A lower bound worked in full for the ketene radical cation (H₂CCO⁺), (3e, 3o)

The model geometry is planar C2v, with these bond lengths in Å: C1–C2 1.38; C2–O 1.12; C1–H1, C1–H2 1.09. Angles: C1–C2–O 180°, H1–C1–C2 119°. H is the Coulomb Hamiltonian of 3 electrons in the 3 natural orbitals of a ²B₁ CASSCF/def2-SVP solution, with 9 inner orbitals (7 a₁, 2 b₂) kept full.

Orbitals (C2v labels; main atomic weights):
1 (b₁): π(C2–O); O 2p 61%, C2 2p 36%
2 (b₁): mixed π; C1 2p 78%, O 2p 14%
3 (b₁): π*(C1–C2, C2–O); C2 2p 53%, O 2p 23%

With E_pq = Σ_σ a†_pσ a_qσ, and leaving out the constant energy of the nuclei and inner orbitals, H = Σ h_pq E_pq + ½ Σ (pq|rs)(E_pq E_rs − δ_qr E_ps). The integrals below, rounded to whole millihartrees (mEh), define this finite model, whose lower bounds say nothing about the continuum. Those not related to them by permutation symmetry are zero.
h₁₁ = −1837, h₂₂ = −1299, h₃₃ = −1191, h₁₂ = −71, h₁₃ = −48, h₂₃ = −171
(11|11) = 601, (22|22) = 479, (33|33) = 556, (11|22) = 322, (11|33) = 555, (22|33) = 368
(12|12) = 63, (13|13) = 150, (23|23) = 86
(11|12) = 89, (11|13) = 70, (11|23) = 123, (12|13) = 75, (12|22) = −43, (12|23) = 54, (12|33) = 49, (13|22) = −2, (13|23) = 36, (13|33) = 32, (22|23) = −60, (23|33) = 92

Enclose its lowest doublet energy E by a trial state and a certificate short enough to check.

Energy bounds are rounded outwards (lower ones down, upper ones up), and floors on eigenvalues and the certificate's constant are rounded down. Gaps come from the printed energies.

The determinant Φ with occupations |210⟩ has E₀ = 2h₁₁ + h₂₂ + (11|11) + 2(11|22) − (12|12) = −3791. These orthogonal functions have its spin:
E₃₁²Φ/2, with coupling to Φ (13|13) = 150, lies −2h₁₁ + 2h₃₃ − (11|11) + (33|33) − 2(11|22) + 2(22|33) + (12|12) − (23|23) = 1316 above it
E₂₁E₃₁Φ, with coupling to Φ (12|13) = 75, lies −2h₁₁ + h₂₂ + h₃₃ − (11|11) + (22|22) − 2(11|22) + 2(22|33) + (12|12) − (23|23) = 1131 above it
E₂₁E₃₂Φ, with squared norm 2 and coupling to Φ −h₁₃ − (11|13) + 2(12|23) − (13|22) = 88
E₃₁E₃₂Φ, with coupling to Φ (13|23) = 36
On Φ and these, H − E₀ has the lower triangle [0; 150, 1316; 75, −139, 1131; 88, −36, 166, 1308; 36, 9, −54, 119, 1088]. The coefficients 1, −0.12, −0.07, −0.06, −0.03 give E ≤ −3791 − 30.2325/1.0274 ≤ −3820.42. Full CI, which is numerically exact, gives E ≤ −3822.261, so the correlation energy E₀ − E is 31.261 mEh.

On 3 electrons, H is a sum over pairs of K = (h + h′)/2 + v, where h and h′ act on the pair's two electrons and v is their repulsion. A doublet has on average 1.5 singlet and 1.5 triplet pairs. Each costs at least K's lowest eigenvalue for its spin (the D condition). The normalized pair 11 has 2×(−1837)/2 + 601 = −1236.0, and 12 has (−1837 − 1299)/2 + 322 ± 63. Here are K's blocks, as rounded lower triangles, each with a floor on its eigenvalues that was proved by exact elimination.
Singlet 11, 12, 13, 22, 23, 33: [−1236.0; 75.7, −1183.0; 65.1, 112.5, −809.0; 63.0, −111.0, 76.4, −820.0; 106.1, 28.0, 49.5, −205.8, −791.0; 150.0, 50.9, 11.3, 86.0, 9.2, −635.0] ≥ −1352.5
Triplet 12, 13, 23: [−1309.0; −37.5, −1109.0; 80.0, −22.5, −963.0] ≥ −1331.2
So E ≥ −1.5×1352.5 − 1.5×1331.2 ≥ −4025.6, a gap of 650% of the correlation energy.

Holes give the Q condition. The full shell has the Fock elements F₁₁ = −1837 + 601 + 2×322 − 63 + 2×555 − 150 = 305, F₂₂ = −1299 + 479 + 2×322 − 63 + 2×368 − 86 = 411, F₃₃ = −1191 + 556 + 2×555 − 150 + 2×368 − 86 = 975, F₁₂ = 37, F₁₃ = −4 and F₂₃ = 32, and the energy tr(h + F) = −2636. Its 3 holes have −F for h and the same repulsion, and form 1.5 singlet and 1.5 triplet pairs.
Singlet 11, 12, 13, 22, 23, 33: [296.0; 99.7, 27.0; 101.8, 182.0, 65.0; 63.0, −87.0, 76.4, 68.0; 106.1, 54.0, 66.5, −107.5, −239.0; 150.0, 50.9, 48.1, 86.0, 107.5, −419.0] ≥ −506.2
Triplet 12, 13, 23: [−99.0; 32.0, −235.0; 54.0, −5.5, −411.0] ≥ −420.8
So E ≥ −2636 − 1.5×506.2 − 1.5×420.8 = −4026.5, a gap of 653%.

Subtracting squares first does better. Let γ_pq = ⟨E_pq⟩ and Γ_pq,rs = Σ_στ ⟨a†_pσ a†_qτ a_sτ a_rσ⟩ = Γ_qp,sr = Γ_rs,pq in a real state, so that ⟨H⟩ = Σ h_pq γ_pq + ½ Σ (pr|qs) Γ_pq,rs. ‖B‖² is ⟨B†B⟩ summed over any spin components, P†_pq = a†_p↑a†_q↓ + a†_q↑a†_p↓ (one term if p = q), and σ_pq = a†_p σ a_q with Pauli's matrices.
s₁ = ‖P†₁₁ + 0.59P†₁₂ + 0.16P†₂₃ + 0.16P†₃₃‖² = 1.773 − 1.3481γ₁₁ − 0.3737γ₂₂ − 0.0512γ₃₃ − 1.18γ₁₂ − 0.1888γ₁₃ − 0.0512γ₂₃ + 0.5Γ₁₁,₁₁ + 0.3481Γ₁₂,₁₂ + 0.3481Γ₁₂,₂₁ + 0.0256Γ₂₃,₂₃ + 0.0256Γ₂₃,₃₂ + 0.0128Γ₃₃,₃₃ + 1.18Γ₁₁,₁₂ + 0.32Γ₁₁,₂₃ + 0.16Γ₁₁,₃₃ + 0.1888Γ₁₂,₂₃ + 0.1888Γ₁₂,₃₂ + 0.1888Γ₁₂,₃₃ + 0.0512Γ₂₃,₃₃
s₂ = ‖P†₁₁ + 0.98P†₁₃ + 0.14P†₃₃ + 0.08P†₂₃‖² = 2.9532 − 1.9604γ₁₁ − 0.0064γ₂₂ − 0.9864γ₃₃ − 0.1568γ₁₂ − 2.2344γ₁₃ − 0.0224γ₂₃ + 0.5Γ₁₁,₁₁ + 0.9604Γ₁₃,₁₃ + 0.9604Γ₁₃,₃₁ + 0.0064Γ₂₃,₂₃ + 0.0064Γ₂₃,₃₂ + 0.0098Γ₃₃,₃₃ + 1.96Γ₁₁,₁₃ + 0.16Γ₁₁,₂₃ + 0.14Γ₁₁,₃₃ + 0.1568Γ₁₃,₂₃ + 0.1568Γ₁₃,₃₂ + 0.2744Γ₁₃,₃₃ + 0.0224Γ₂₃,₃₃
s₃ = ‖P†₁₃ + 0.5P†₁₂ + 0.07P†₂₃‖² = 2.5098 − 1.25γ₁₁ − 0.2549γ₂₂ − 1.0049γ₃₃ − 0.14γ₁₂ − 0.07γ₁₃ − γ₂₃ + 0.25Γ₁₂,₁₂ + 0.25Γ₁₂,₂₁ + Γ₁₃,₁₃ + Γ₁₃,₃₁ + 0.0049Γ₂₃,₂₃ + 0.0049Γ₂₃,₃₂ + Γ₁₂,₁₃ + 0.07Γ₁₂,₂₃ + Γ₁₂,₃₁ + 0.07Γ₁₂,₃₂ + 0.14Γ₁₃,₂₃ + 0.14Γ₁₃,₃₂
s₄ = ‖P†₂₂ + 0.29P†₁₁ + 0.04P†₃₃‖² = 1.0857 − 0.0841γ₁₁ − γ₂₂ − 0.0016γ₃₃ + 0.04205Γ₁₁,₁₁ + 0.5Γ₂₂,₂₂ + 0.0008Γ₃₃,₃₃ + 0.29Γ₁₁,₂₂ + 0.0116Γ₁₁,₃₃ + 0.04Γ₂₂,₃₃
s₅ = ‖σ₁₃ − 0.13σ₃₁ − 0.08σ₂₁ − 0.08σ₂₂‖² = 0.0699γ₁₁ + 0.0192γ₂₂ + 3γ₃₃ + 0.0384γ₁₂ − 0.0128Γ₁₂,₁₂ − 0.0064Γ₁₂,₂₁ − 2.0338Γ₁₃,₁₃ − 1.0169Γ₁₃,₃₁ − 0.0192Γ₂₂,₂₂ + 0.48Γ₁₁,₂₃ + 0.78Γ₁₁,₃₃ − 0.0416Γ₁₂,₁₃ − 0.0384Γ₁₂,₂₂ + 0.2784Γ₁₂,₂₃ − 0.0208Γ₁₂,₃₁ + 0.1392Γ₁₂,₃₂

In ⟨H⟩ − 197.3s₁ − 110s₂ − 137.8s₃ − 212.6s₄ − 81.7s₅, these coefficients change:
constant: −1.773×197.3 − 2.9532×110 − 2.5098×137.8 − 1.0857×212.6 ≥ −1251.34
γ₁₁: −1837 + 1.3481×197.3 + 1.9604×110 + 1.25×137.8 + 0.0841×212.6 − 0.0699×81.7 ≈ −1170.96
γ₂₂: −1299 + 0.3737×197.3 + 0.0064×110 + 0.2549×137.8 + 212.6 − 0.0192×81.7 ≈ −978.41
γ₃₃: −1191 + 0.0512×197.3 + 0.9864×110 + 1.0049×137.8 + 0.0016×212.6 − 3×81.7 ≈ −1178.68
γ₁₂: −142 + 1.18×197.3 + 0.1568×110 + 0.14×137.8 − 0.0384×81.7 ≈ 124.22
γ₁₃: −96 + 0.1888×197.3 + 2.2344×110 + 0.07×137.8 ≈ 196.68
γ₂₃: −342 + 0.0512×197.3 + 0.0224×110 + 137.8 ≈ −191.63
Γ₁₁,₁₁: 300.5 − 0.5×197.3 − 0.5×110 − 0.04205×212.6 ≈ 137.91
Γ₁₂,₁₂: 322 − 0.3481×197.3 − 0.25×137.8 + 0.0128×81.7 ≈ 219.92
Γ₁₂,₂₁: 63 − 0.3481×197.3 − 0.25×137.8 + 0.0064×81.7 ≈ −39.61
Γ₁₃,₁₃: 555 − 0.9604×110 − 137.8 + 2.0338×81.7 ≈ 477.72
Γ₁₃,₃₁: 150 − 0.9604×110 − 137.8 + 1.0169×81.7 ≈ −10.36
Γ₂₂,₂₂: 239.5 − 0.5×212.6 + 0.0192×81.7 ≈ 134.77
Γ₂₃,₂₃: 368 − 0.0256×197.3 − 0.0064×110 − 0.0049×137.8 ≈ 361.57
Γ₂₃,₃₂: 86 − 0.0256×197.3 − 0.0064×110 − 0.0049×137.8 ≈ 79.57
Γ₃₃,₃₃: 278 − 0.0128×197.3 − 0.0098×110 − 0.0008×212.6 ≈ 274.23
Γ₁₁,₁₂: 178 − 1.18×197.3 ≈ −54.81
Γ₁₁,₁₃: 140 − 1.96×110 = −75.6
Γ₁₁,₂₂: 63 − 0.29×212.6 ≈ 1.35
Γ₁₁,₂₃: 150 − 0.32×197.3 − 0.16×110 − 0.48×81.7 ≈ 30.05
Γ₁₁,₃₃: 150 − 0.16×197.3 − 0.14×110 − 0.0116×212.6 − 0.78×81.7 ≈ 36.84
Γ₁₂,₁₃: 246 − 137.8 + 0.0416×81.7 ≈ 111.6
Γ₁₂,₂₂: −86 + 0.0384×81.7 ≈ −82.86
Γ₁₂,₂₃: 108 − 0.1888×197.3 − 0.07×137.8 − 0.2784×81.7 ≈ 38.36
Γ₁₂,₃₁: 150 − 137.8 + 0.0208×81.7 ≈ 13.9
Γ₁₂,₃₂: −4 − 0.1888×197.3 − 0.07×137.8 − 0.1392×81.7 ≈ −62.27
Γ₁₂,₃₃: 72 − 0.1888×197.3 ≈ 34.75
Γ₁₃,₂₃: 98 − 0.1568×110 − 0.14×137.8 = 61.46
Γ₁₃,₃₂: 72 − 0.1568×110 − 0.14×137.8 = 35.46
Γ₁₃,₃₃: 64 − 0.2744×110 ≈ 33.82
Γ₂₂,₃₃: 86 − 0.04×212.6 ≈ 77.5
Γ₂₃,₃₃: 184 − 0.0512×197.3 − 0.0224×110 ≈ 171.43
Sharing each, unrounded, among its equal moments gives new integrals, and a new K.
Singlet 11, 12, 13, 22, 23, 33: [−895.14; 5.16, −894.37; 16.08, 14.84, −707.46; 1.35, −14.68, 76.37, −708.87; 21.25, 37.21, 79.51, −152.61, −637.40; 36.84, 24.57, 93.45, 77.50, 53.47, −630.23] ≥ −900.94
Triplet 12, 13, 23: [−815.16; 0.94, −686.74; 1.14, 44.05, −796.54] ≥ −815.35
So E ≥ −1251.34 − 1.5×900.94 − 1.5×815.35 ≥ −3825.78, a gap of 11%, and with the short trial state −3825.78 ≤ E ≤ −3820.42.

What each square buys, with the weights optimized afresh each time:
square | E ≥ with those up to it | E ≥ with all but it
s₁ | −3932.0 | −3942.2
s₂ | −3897.4 | −3888.2
s₃ | −3876.0 | −3891.1
s₄ | −3836.3 | −3873.8
s₅ | −3825.8 | −3836.3

A semidefinite program over all squares of aa, a†a† and a†a (DQG) certifies −3823.033 (a gap of 2.5%, in 0.04 s). Adding T1 and T2′, the sums of two squares of cubic operators whose three-electron terms cancel, gives −3822.262 (exact but for rounding).